Bottom of the lowest band, from local energies, in a simple cubic lattice with space group Pa3̄

A particle in the infinite continuum has H = −∇² + V, where

V = 0.8 C₁ − 0.5 C₂
C₁ = cos 2x + cos 2y + cos 2z
C₂ = cos(2x + y) − cos(2x − y) + cyclic

Lengths are in units of a/2π and energies of (2πħ/a)²/2m, for a cube of side a. Reciprocal vectors G = (h, j, l) have integer entries, and |G|² = h² + j² + l². Bound the least energy E₀, which is measured from V's mean. “+ cyclic” adds the two images, under x → y → z → x, of all the terms before it in its sum.

Bounds are rounded outwards (lower ones down, upper ones up). Percentages come from the printed numbers.

Term by term V ≥ −(0.8×3 + 0.5×6) = −5.4, and subdividing the cell proves V ≥ v = −3.66. To improve on E₀ ≥ −3.66, write H = (∇ + ∇S)†·(∇ + ∇S) + ε, with S real and periodic. Here ε = V + ∇²S − |∇S|² is the local energy of exp(−S). The first term is nonnegative and annihilates exp(−S), so min ε ≤ E₀ ≤ max ε (Barta).

Build S from C₁ and C₂. Each symmetrized wave C below has −∇²C = tC, so its coefficient in ∇Cᵢ·∇Cⱼ is that in CᵢCⱼ times (tᵢ + tⱼ − t)/2.

wave | t | size at most
C₁ | 4 | 3
C₂ | 5 | 6
C₃ = sin 2x cos y sin z + cyclic | 6 | 3
C₄ = cos(2x + 2y) + cos(2x − 2y) + cyclic | 8 | 6
C₅ = cos 2x sin 2y sin z + cyclic | 9 | 3
C₆ = cos(3x + 2z) − cos(3x − 2z) + cyclic | 13 | 6
C₇ = cos 3x sin y sin 2z + cyclic | 14 | 3
C₈ = cos 4x + cos 4y + cos 4z | 16 | 3
C₉ = cos(4x + y) − cos(4x − y) + cyclic | 17 | 6
C₁₀ = cos(4x + 2y) + cos(4x − 2y) + cyclic | 20 | 6

C₁² = 3/2 + C₄ + (1/2) C₈, so |∇C₁|² = 6 − 2 C₈
C₁C₂ = −(1/2) C₂ − 2 C₅ + (1/2) C₆ + (1/2) C₉, so ∇C₁·∇C₂ = −C₂ − C₆ − 2 C₉
C₂² = 3 − C₁ + 4 C₃ − 4 C₇ − C₈ + (1/2) C₁₀, so |∇C₂|² = 15 − 3 C₁ + 8 C₃ + 8 C₇ + 3 C₈ − (5/2) C₁₀

For S = s₁C₁ + s₂C₂, ε has mean −6 s₁² − 15 s₂², and its terms include C₁ times 0.8 − 4 s₁ + 3 s₂² and C₂ times −0.5 − 5 s₂ + 2 s₁s₂.

The coefficients 0.2 and −0.1 would make ∇²S cancel V. Taking just that, S = 0.2 C₁ − 0.1 C₂ gives
ε = −0.39 + 0.03 C₁ − 0.04 C₂ − 0.08 C₃ − 0.04 C₆ − 0.08 C₇ + 0.05 C₈ − 0.08 C₉ + 0.025 C₁₀.
The waves add up to at most 1.8300 in size, so E₀ ≥ −2.220.

Tuned for the true minimum, S = 0.17 C₁ − 0.091 C₂ gives
ε = −0.297615 + 0.144843 C₁ − 0.07594 C₂ − 0.066248 C₃ − 0.03094 C₆ − 0.066248 C₇ + 0.032957 C₈ − 0.06188 C₉ + 0.0207025 C₁₀.
Subdivision proves −0.899 ≤ ε ≤ 0.37 everywhere.

Since min ε is concave in S, it can be maximized numerically, and then proved by subdivision. The listed waves join S in order of their terms' sizes in the last ε above. The shortfall is measured from the upper end of −0.4206 ≤ E₀ ≤ −0.4205, which Ritz's method and a Schur complement give in 599 fully symmetric functions (the ground state is positive, so it has that symmetry).

waves in S | rounded coefficients of C₁, C₂ | E₀ ≥ | relative shortfall | time
C₁ and C₂ | 0.17, −0.090 | −0.871 | 107% | 0.1 s
+ C₃, C₉ | 0.18, −0.10 | −0.677 | 61% | 0.8 s
+ C₆, C₇, C₁₀ | 0.19, −0.10 | −0.535 | 27% | 5.3 s
+ C₄, C₅, C₈ | 0.20, −0.10 | −0.493 | 17% | 0.8 s
+ 10 more from the previous row's ε | 0.20, −0.11 | −0.448 | 6.5% | 1.6 s

Add one wave to C₁ and C₂ and optimize again, for six of the eight others. C₃ with a rounded coefficient of −0.016 gives E₀ ≥ −0.795 (removing 17% of the shortfall), C₆ with −0.0034 gives −0.786 (19%), C₇ with 0.0028 gives −0.854 (3.8%), C₈ with 0.0034 gives −0.858 (2.9%), C₉ with −0.0043 gives −0.681 (42%) and C₁₀ with 0.0014 gives −0.813 (13%).

Second-order perturbation theory gives −0.8²×(3/2)/4 − 0.5²×3/5 ≈ −0.3900, which is provably too high, by about 7.3% of |E₀|.